Certifying the spin gap of phthalimide in the Hubbard model

The molecule is C₈H₅NO₂, with the SMILES O=C1NC(=O)c2ccccc21. Its 11 heavy atoms, numbered in that order, have one π orbital each, and the 12 bonds are 1–2–3–4–5, 6–7–8–9–10–11, 2–11, 4–6 and 6–11. The Hamiltonian is H = −t Σ hᵢⱼ + Σ εᵢnᵢ + U Σ nᵢ↑nᵢ↓, where hᵢⱼ = Σσ (c†ᵢσ cⱼσ + h.c.) hops along a bond. Here t = 1 and U = 2, so energies are in units of t. The site energy εᵢ is −1 on oxygens 1 and 5, −2.5 on nitrogen 3, and 0 elsewhere.

For 12 π electrons in this finite lattice model, E(S) is the lowest energy with total spin S. Which spin lies lowest, and by how much?

Bounds are rounded outwards (lower ones down, upper ones up). Gaps and percentages come from the rounded numbers.

The Hückel levels are −3.3329, −2.0642, −1.7746, −1.4035, −1 (twice), 0.1859, 0.7866, 1.3604, 1.5140 and 2.2283, so 12 free electrons close a shell below a gap of 1.1859. The table has the first four of the six possible spins.

S | multiplets | free electrons | E(S) ≤ (Lanczos vector)
0 | 60,984 | −21.15 | −14.710
1 | 98,010 | −19.96 | −13.928
2 | 45,375 | −18.18 | −12.695
3 | 8,470 | −15.41 | −10.876

The trial states suggest Δ = E(1) − E(0) ≈ 0.782, but a positive lower bound on Δ needs a lower bound on E(1) above −14.710. We minimize ⟨H⟩ over moments for which ⟨A†B⟩ is a positive semidefinite matrix, and verify the dual solution in interval arithmetic. The sector enters as ⟨A†Z⟩ = 0 for Z = Σnᵢ − 12 and the total Sᶻ − S and S⁺, which annihilate a multiplet's top state. Moments are averaged over the symmetry (1↔5, 2↔4, 6↔11, 7↔10, 8↔9). Rung 0 draws A and B from 1, cᵢσ, nᵢ, nᵢ↑nᵢ↓, cᵢ↑cᵢ↓ and the spins Sᵢ, and each later rung adds a family, all together with adjoints, spin-rotated images and i ↔ j.

rung | added | moments | seconds | E(0) ≥ | E(1) ≥ | Δ ≥ | Δ ≤
0 | – | 217 and 393 | 0.4 | −18.625 | −17.674 | −2.964 | 4.697
1 | nᵢ↓cᵢ↑ on the 11 atoms | 302 and 563 | 0.6 | −15.028 | −14.447 | 0.263 | 1.100
2 | Sᶻᵢcⱼ↑ + S⁻ᵢcⱼ↓ on the 12 bonds | 647 and 1278 | 2.9 | −14.856 | −14.166 | 0.544 | 0.928
3 | Sᶻᵢcₖ↑ + S⁻ᵢcₖ↓ on the 17 pairs i, k two bonds apart | 1497 and 3160 | 29 | −14.803 | −14.109 | 0.601 | 0.875
4 | c†ᵢσ cⱼσ′ and cᵢσ cⱼσ′ on the 12 bonds | 1839 and 4063 | 50 | −14.800 | −14.102 | 0.608 | 0.872

Rung 1 is the first to prove Δ > 0, and the last bracket is 34% as wide as the expected gap. For the other spins, rung 1 without the condition on S⁺ gives E(S) ≥ −13.167 for all S ≥ 2. So the ground state is a singlet, and these bounds put every other spin at least 0.608 higher. The differences of each rung's two lower bounds, 0.581, 0.690, 0.694 and 0.698 from rung 1 on, are only estimates. At rung 2, a rotation-invariant mixture with only ⟨S²⟩ ≥ 2 has 647 moments and gives E(1) ≥ −14.857, a loss of 0.691. Keeping Sᶻ = 1 but dropping the condition on S⁺ gives −14.166, with no loss at these digits.

Some uncertified moments at rung 4, beside the symmetry-averaged trial states', are:

moment | S = 0, optimum | S = 0, trial | S = 1, optimum | S = 1, trial
⟨Sᶻ₁⟩ | 0.000 | 0.000 | 0.266 | 0.304
⟨Sᶻ₂⟩ | 0.000 | 0.000 | 0.057 | 0.059
⟨Sᶻ₃⟩ | 0.000 | 0.000 | 0.017 | 0.016
⟨Sᶻ₆⟩ | 0.000 | 0.000 | 0.075 | 0.076
⟨Sᶻ₇⟩ | 0.000 | 0.000 | 0.035 | 0.005
⟨Sᶻ₈⟩ | 0.000 | 0.000 | 0.058 | 0.047
⟨h₁₂⟩ | 1.492 | 1.515 | 1.062 | 0.996
⟨h₂₃⟩ | 0.778 | 0.773 | 0.824 | 0.842
⟨h₂,₁₁⟩ | 0.772 | 0.748 | 1.018 | 1.054
⟨h₆₇⟩ | 1.179 | 1.189 | 1.046 | 1.033
⟨h₆,₁₁⟩ | 1.091 | 1.109 | 0.867 | 0.862
⟨h₇₈⟩ | 1.264 | 1.271 | 1.291 | 1.373
⟨h₈₉⟩ | 1.227 | 1.240 | 1.084 | 1.049
electrons per orbital at −1.4035 | 1.944 | 1.948 | 1.724 | 1.686
electrons per orbital at −1.0000 | 1.898 | 1.917 | 1.595 | 1.597
electrons per orbital at 0.1859 | 0.177 | 0.144 | 0.908 | 1.005
electrons per orbital at 0.7866 | 0.084 | 0.075 | 0.151 | 0.100